A stack of five layers of electrons

Fermions with the Coulomb interaction fill parallel planes, each with density 1/(πr_s²) and a neutralizing background in that plane, with no tunnelling. In Hartree units, we bound the ground-state energy per particle, ε, for d = 8, 20 and 40.

Layer | Height z | Charge | r_s | Flavours | Principal masses
1 | 0 | −1 | 20 | 1 | 5, 10
2 | d | −1 | 30 | 1 | 5
3 | 2d | −1 | 30 | 2 | 1, 2
4 | 3d | −1 | 30 | 2 | 1
5 | 5d | −1 | 20 | 4 | 1, 9

Bounds on ε are rounded outwards (lower ones down, upper ones up). Gaps and the trial's gain come from the printed numbers.

A layer with ν flavours has kinetic energy at least t = 1/(ν m r_s²), and its Fermi sea has the exchange energy −8/(3π√ν r_s), with m the masses' geometric mean and exchange reduced by the ellipse. From above, each layer is independently a sea, a polarized sea or a crystal (a polarized determinant of Gaussians on a triangular lattice). Let x be its share of the particles.

Layer | Share x | t | Exchange | Best state | Kinetic | Potential
1 | 9/30 | 0.000354 | −0.0421 | crystal | 0.00197 | −0.05332
2 | 4/30 | 0.000222 | −0.0283 | crystal | 0.00117 | −0.03555
3 | 4/30 | 0.000393 | −0.0199 | crystal | 0.00273 | −0.03470
4 | 4/30 | 0.000556 | −0.0200 | crystal | 0.00308 | −0.03426
5 | 9/30 | 0.000208 | −0.0197 | crystal | 0.00385 | −0.05139
So Σxt = 0.000325 and ε ≤ −0.0426.

From below (Onsager, Lieb–Narnhofer), smear each charge of layer i, and its background, over a ball of radius Rᵢ, and let zᵢⱼ be the layers' distances. By Newton's theorem that can only lower repulsion. The smeared energy is positive, once the self-energies 3x/(5R) are added. A sheet's potential is −2πn|z|, so unsmearing the backgrounds costs xᵢ⟨|zᵢⱼ + h − h′| − zᵢⱼ⟩/r_s,j² for each ordered pair of layers, h and h′ being heights in their balls. Within a layer that's 18xR/(35r_s²). For hollow shells 3/5 and 18/35 become 1/2 and 2/3.

d = 8 | 1 | 2 | 3 | 4 | 5
R | 17.4 | 16.6 | 17.3 | 18.1 | 19.5
R/r_s | 0.87 | 0.55 | 0.58 | 0.60 | 0.98
self-energy | 0.010345 | 0.004819 | 0.004624 | 0.004420 | 0.009231
own background | 0.006711 | 0.001265 | 0.001318 | 0.001379 | 0.007521
The overlap 1–2 (17.4 + 16.6 > 8) costs 0.001943, 3–4 (17.3 + 18.1 > 8) costs 0.000946, 2–3 (16.6 + 17.3 > 8) costs 0.000857, 4–5 (18.1 + 19.5 > 16) costs 0.000611 and 1–3 (17.4 + 17.3 > 16) costs 0.000422. The remaining overlaps 1–4, 2–4, 2–5 and 3–5 together cost 0.000287. So ε ≥ 0.000325 − 0.033439 − 0.018194 − 0.005066, which certifies −0.0564.

d = 20 | 1 | 2 | 3 | 4 | 5
R | 20 | 22 | 24 | 26 | 22
R/r_s | 1.0 | 0.73 | 0.80 | 0.87 | 1.1
self-energy | 0.009000 | 0.003636 | 0.003333 | 0.003077 | 0.008182
own background | 0.007714 | 0.001676 | 0.001829 | 0.001981 | 0.008486
The overlap 1–2 (20 + 22 > 20) costs 0.000450, 3–4 (24 + 26 > 20) costs 0.000439, 2–3 (22 + 24 > 20) costs 0.000309 and 4–5 (26 + 22 > 40) costs 0.000002. The remaining overlaps 1–3 and 2–4 together cost 0.000001. So ε ≥ 0.000325 − 0.027228 − 0.021686 − 0.001201, which certifies −0.0498.

d = 40 | 1 | 2 | 3 | 4 | 5
R | 22 | 30 | 30 | 31 | 22
R/r_s | 1.1 | 1.0 | 1.0 | 1.0 | 1.1
self-energy | 0.008182 | 0.002667 | 0.002667 | 0.002581 | 0.008182
own background | 0.008486 | 0.002286 | 0.002286 | 0.002362 | 0.008486
The overlap 3–4 (30 + 31 > 40) costs 0.000041, 2–3 (30 + 30 > 40) costs 0.000035 and 1–2 (22 + 30 > 40) costs 0.000012. So ε ≥ 0.000325 − 0.024279 − 0.023906 − 0.000088, which certifies −0.0480.

ε ≥ | d = 8 | d = 20 | d = 40
equal shells | −0.0591 (R = 14.2) | −0.0521 (R = 17.5) | −0.0506 (R = 19.6)
unequal shells | −0.0590 | −0.0519 | −0.0498
unequal balls | −0.0564 | −0.0498 | −0.0480
best gap/0.0429, the trial's gain over Σxt | 32% | 17% | 13%